30 free fermions in an octomino

· · A · ·
B C D E F
G H · · ·

A to H are unit squares. Spinless fermions fill the lowest 30 levels λₙ of the continuum −∇² in their union, which has hard walls. Bound each level and the total energy. How sharp is Yang's inequality?

Bounds are rounded outwards (lower ones down, upper ones up). Gaps and percentages come from the printed bounds.

With area 8, the Li–Yau bound on the sum is 2π×30²/8 ≥ 706.8. Cutting the region into rectangles, and freeing each side that isn't entirely wall, lowers every level. A rectangle's levels are π² times the sum of (half-waves/length)² along x and y:

piece | size | hard on | levels/π²
A | 1×1 | left, right, top | 1 + (1/2)² = 5/4; 1 + (3/2)² = 13/4; 2² + (1/2)² = 17/4; too high: 2² + (3/2)² = 25/4
BCGH | 2×2 | left, bottom, top | (1/4)² + (1/2)² = 5/16; (3/4)² + (1/2)² = 13/16; (1/4)² + 1 = 17/16; (3/4)² + 1 = 25/16; (5/4)² + (1/2)² = 29/16; (1/4)² + (3/2)² = 37/16; (5/4)² + 1 = 41/16; (3/4)² + (3/2)² = 45/16; (7/4)² + (1/2)² = 53/16; (5/4)² + (3/2)² = 61/16; (1/4)² + 2² = 65/16; (7/4)² + 1 = 65/16; (3/4)² + 2² = 73/16; (7/4)² + (3/2)² = 85/16; (9/4)² + (1/2)² = 85/16; (5/4)² + 2² = 89/16; too high: (9/4)² + 1 = 97/16
D | 1×1 | bottom | 0 + (1/2)² = 1/4; 1 + (1/2)² = 5/4; 0 + (3/2)² = 9/4; 1 + (3/2)² = 13/4; 2² + (1/2)² = 17/4; too high: 0 + (5/2)² = 25/4
EF | 2×1 | right, bottom, top | (1/4)² + 1 = 17/16; (3/4)² + 1 = 25/16; (5/4)² + 1 = 41/16; (1/4)² + 2² = 65/16; (7/4)² + 1 = 65/16; (3/4)² + 2² = 73/16; (5/4)² + 2² = 89/16; too high: (9/4)² + 1 = 97/16

Hard partitions raise every level:

piece | size | levels/π²
A | 1×1 | 1 + 1 = 2; 1 + 2² = 5; 2² + 1 = 5; too high: 2² + 2² = 8
BCGH | 2×2 | (1/2)² + (1/2)² = 1/2; (1/2)² + 1 = 5/4; 1 + (1/2)² = 5/4; 1 + 1 = 2; (1/2)² + (3/2)² = 5/2; (3/2)² + (1/2)² = 5/2; 1 + (3/2)² = 13/4; (3/2)² + 1 = 13/4; (1/2)² + 2² = 17/4; 2² + (1/2)² = 17/4; (3/2)² + (3/2)² = 9/2; 1 + 2² = 5; 2² + 1 = 5; (3/2)² + 2² = 25/4; 2² + (3/2)² = 25/4; (1/2)² + (5/2)² = 13/2; (5/2)² + (1/2)² = 13/2; too high: 1 + (5/2)² = 29/4
DEF | 3×1 | (1/3)² + 1 = 10/9; (2/3)² + 1 = 13/9; 1 + 1 = 2; (4/3)² + 1 = 25/9; (5/3)² + 1 = 34/9; (1/3)² + 2² = 37/9; (2/3)² + 2² = 40/9; 1 + 2² = 5; 2² + 1 = 5; (4/3)² + 2² = 52/9; (7/3)² + 1 = 58/9; too high: (5/3)² + 2² = 61/9

Crouzeix–Raviart levels μₙ on triangles of diameter at most h give 1/λₙ ≤ 1/μₙ + (0.1893h)² (Liu). This proves λ₃₃ ≥ 66.9, which lets the Lehmann–Goerisch method turn 32 piecewise polynomial Ritz functions into lower bounds. Level by level, there are four lower bounds and two upper ones:

n | ≥ cut | ≥ enclosing 5×3 box | ≥ Liu | ≥ Lehmann | ≤ Ritz | ≤ partitioned
1 | 2.46 | 1.49 | 4.65 | 4.66999 | 4.67000 | 4.94
2 | 3.08 | 2.67 | 7.95 | 8.01421 | 8.01424 | 10.97
3 | 8.01 | 4.64 | 10.99 | 11.03782 | 11.03784 | 12.34
4 | 10.48 | 4.78 | 12.17 | 12.21330 | 12.21332 | 12.34
5 | 10.48 | 5.96 | 12.29 | 12.32665 | 12.32667 | 14.26
6 | 12.33 | 7.41 | 15.99 | 16.06258 | 16.06259 | 19.74
7 | 12.33 | 7.93 | 16.64 | 16.72235 | 16.72237 | 19.74
8 | 15.42 | 10.26 | 19.64 | 19.73920 | 19.73921 | 19.74
9 | 15.42 | 10.70 | 22.01 | 22.14563 | 22.14565 | 24.68
10 | 17.88 | 10.96 | 24.29 | 24.43185 | 24.43188 | 24.68
11 | 22.20 | 11.44 | 25.13 | 25.29029 | 25.29031 | 27.42
12 | 22.82 | 13.42 | 28.53 | 28.73248 | 28.73250 | 32.08
13 | 25.29 | 14.25 | 30.25 | 30.51589 | 30.51594 | 32.08
14 | 25.29 | 15.30 | 31.57 | 31.82173 | 31.82176 | 37.29
15 | 27.75 | 16.18 | 33.48 | 33.77222 | 33.77227 | 40.58
16 | 32.07 | 17.94 | 38.22 | 38.64080 | 38.64101 | 41.95
17 | 32.07 | 18.59 | 39.98 | 40.37162 | 40.37174 | 41.95
18 | 32.69 | 19.12 | 40.67 | 41.00322 | 41.00343 | 43.87
19 | 37.62 | 19.73 | 41.81 | 42.16586 | 42.16608 | 44.42
20 | 40.09 | 20.44 | 42.75 | 43.19098 | 43.19119 | 49.35
21 | 40.09 | 21.09 | 44.58 | 45.03561 | 45.03580 | 49.35
22 | 40.09 | 23.73 | 45.21 | 45.63978 | 45.64003 | 49.35
23 | 40.09 | 23.86 | 47.21 | 47.70571 | 47.70598 | 49.35
24 | 41.94 | 24.08 | 48.81 | 49.34776 | 49.34812 | 49.35
25 | 41.94 | 26.36 | 48.81 | 49.34777 | 49.34812 | 49.35
26 | 45.03 | 27.41 | 51.47 | 52.13983 | 52.14031 | 57.03
27 | 45.03 | 27.81 | 55.06 | 55.74343 | 55.74435 | 61.69
28 | 52.43 | 28.99 | 57.07 | 57.87757 | 57.87860 | 61.69
29 | 52.43 | 29.21 | 59.39 | 60.27923 | 60.28068 | 63.61
30 | 54.89 | 29.65 | 60.72 | 61.64679 | 61.64858 | 64.16

Below, bracketing sums the cut and partitioned columns, and the finer Liu row and the last row sum theirs. The other rows are separate runs. Rows with a polynomial degree use Lehmann–Goerisch and Ritz, on meshes that are plain or graded towards the re-entrant corners. Liu's totals are compared with the last upper bound.

method | size | total ≥ | total ≤ | gap/upper | time
bracketing | 4 and 3 pieces | 859 | 1110 | 23% | –
Liu, h = 0.25 | 736 edges | 890.0 | – | 13% | 0.1 s
Liu, h = 0.063 | 12160 edges | 1017 | – | 1.0% | 2.4 s
degree 2 | 225 functions | no bound, as Ritz value 32 is 69.61 | 1058 | – | 20 ms
degree 3 | 529 functions | 1010 | 1031 | 2.0% | 80 ms
degree 3, graded | 835 functions | 1015 | 1030 | 1.5% | 0.1 s
degree 5, graded | 3261 functions | 1027.6321 | 1027.6406 | 0.00083% | 0.5 s

In the plane, Yang's second inequality limits each level to three times the mean of those before it. For n = 2 to 30, the Ritz values make that at most 14.1, 19.1, 23.8, 27.0, 29.0, 32.2, 34.8, 37.8, 41.0, 44.3, 47.1, 50.4, 53.6, 56.6, 59.5, 63.1, 66.5, 69.6, 72.6, 75.5, 78.3, 81.0, 83.7, 86.4, 88.8, 91.4, 94.3, 97.1, 100. It comes closest at n = 16, where Lehmann's bound is 65% of the limit.